Stability against breakup of t d π⁻ μ⁻ μ⁻

Five point charges move in continuous three-dimensional space, with H = Σ pᵢ²/2mᵢ + Σᵢ<ⱼ qᵢqⱼ/rᵢⱼ and ħ = 1. Particles 1 to 5 are t, d, π⁻, μ⁻, μ⁻, with charges +1, +1, −1, −1, −1 and masses 26.58, 17.75, 1.321, 1, 1 in muon masses, so that energies are in muonic hartree. Only Coulomb forces act, and nothing decays. E is the bottom of the spectrum, at zero total momentum, with identical particles symmetric in space. Labels such as 13 name groups of particles. Is there a bound state, and by how much?

All bounds are rounded outwards (lower ones down, upper ones up). Percentages come from the printed numbers and, except the first trial function's, are rounded down.

By the HVZ theorem the continuum starts at the lowest breakup into two fragments. A trial energy proves binding only against lower bounds on those. A fragment with no attraction counts as 0, and a pair with attraction −g/r and ν = 1/mᵢ + 1/mⱼ has −g²/(2ν). Triples are bounded below by a verified local energy (Barta) or by their pairs, and quadruples by a splitting into triples or by H₂'s clamped-nuclei curve. Upper bounds come from Gaussians or from their own breakups. Rounded outwards:
13 (t π⁻): g = 1, ν = 1/26.58 + 1/1.321, energy [−0.62923, −0.62922]
14 (t μ⁻), 15: g = 1, ν = 1/26.58 + 1, energy [−0.48188, −0.48187]
23 (d π⁻): g = 1, ν = 1/17.75 + 1/1.321, energy [−0.61475, −0.61474]
24 (d μ⁻), 25: g = 1, ν = 1/17.75 + 1, energy [−0.47334, −0.47333]
123 (t d π⁻): [−0.69787, −0.69627], at least 10% below its pair 13
124 (t d μ⁻), 125: [−0.53992, −0.53857], at least 11% below its pair 14
134 (t π⁻ μ⁻), 135: [−0.63243, −0.62922], not shown to be below its pair 13
145 (t μ⁻ μ⁻): [−0.51027, −0.50753], at least 5.3% below its pair 14
234 (d π⁻ μ⁻), 235: [−0.61582, −0.61474], not shown to be below its pair 23
245 (d μ⁻ μ⁻): [−0.50065, −0.49809], at least 5.2% below its pair 24
1234 (t d π⁻ μ⁻), 1235: [−1.41180, −1.20436]
1245 (t d μ⁻ μ⁻): [−1.09190, −1.05086]
1345 (t π⁻ μ⁻ μ⁻): [−0.79863, −0.62922]
2345 (d π⁻ μ⁻ μ⁻): [−0.78286, −0.61474]

The breakups, up to symmetry, are:
fragments | their charges | energy
1234 + 5 | 0, −1 | [−1.41180, −1.20436]
245 + 13 | −1, 0 | [−1.12988, −1.12731]
145 + 23 | −1, 0 | [−1.12502, −1.12227]
134 + 25 | −1, 0 | [−1.10577, −1.10255]
234 + 15 | −1, 0 | [−1.09770, −1.09661]
1245 + 3 | 0, −1 | [−1.09190, −1.05086]
123 + 45 | +1, −2 | [−0.69787, −0.69627]
1345 + 2 | −2, +1 | [−0.79863, −0.62922]
2345 + 1 | −2, +1 | [−0.78286, −0.61474]
124 + 35 | +1, −2 | [−0.53992, −0.53857]
345 + 12 | −3, +2 | 0
The lowest is 1234 + 5.

A first trial function is exp(−Σ aᵢⱼrᵢⱼ²), with a₁₃ = 0.45, a₁₄ = a₁₅ = 0.0018, a₂₃ = 0.0029, a₂₄ = a₂₅ = 0.10 and the rest zero. Its kinetic energy is (3/2)Σaν ≈ (3/2)(0.45 × 0.7946 + 2 × 0.0018 × 1.038 + 0.0029 × 0.8133 + 2 × 0.10 × 1.056) ≈ 0.862. Each ⟨1/r⟩ is √(8/(πΩ)), where Ω is the pair's resistance in a network of conductances aᵢⱼ: Ω₁₂ = 155.8, Ω₁₃ = 2.214, Ω₁₄ = Ω₁₅ = 160.2, Ω₂₃ = 156.0, Ω₂₄ = Ω₂₅ = 9.872, Ω₃₄ = Ω₃₅ = 160.4, Ω₄₅ = 19.65. The potential energy is 0.1278 − 1.072 − 2 × 0.1261 − 0.1278 − 2 × 0.5079 + 2 × 0.1260 + 0.3600 ≈ −1.728. The total, about −0.866, is 39% short of −1.41180.

Sums of such Gaussians, symmetrized and with every aᵢⱼ locally optimized as a random search adds terms, under a growing cap on their widths, give in ball arithmetic the upper bounds U. Margins are relative, and rounded down.
Gaussians | U | margin below −1.41180 | below −1.20436 (no proof) | seconds
1 | −0.948 | −32.9% | −21.3% | 0.1
4 | −1.089 | −22.9% | −9.58% | 0.4
12 | −1.212 | −14.2% | 0.634% | 1.7
35 | −1.25106 | −11.4% | 3.87% | 4.5
100 | −1.26305 | −10.6% | 4.87% | 12
300 | −1.26555 | −10.4% | 5.08% | 49

The best U is 0.061 below the fragments' own upper bound, but two upper bounds prove nothing. Binding stays unproved until 1234 + 5 can be shown to lie above −1.26555. A separate splitting of H into triples gives E ≥ −2.2975, so the binding energy is at most 1.10.

In the last trial state (⟨1/r⟩ is rounded so as to raise the energy, and ⟨r⟩ is uncertified):
pairs | qᵢqⱼ | ⟨1/r⟩ | ⟨r⟩ | ⟨r⟩ of the pair alone
12 | +1 | 0.66400 | 1.69 | –
13 | −1 | 0.95659 | 1.59 | 1.19
14, 15 | −1 | 0.65458 | 2.42 | 1.56
23 | −1 | 0.92956 | 1.63 | 1.22
24, 25 | −1 | 0.65187 | 2.43 | 1.58
34, 35 | +1 | 0.46430 | 2.92 | –
45 | +1 | 0.37538 | 3.57 | –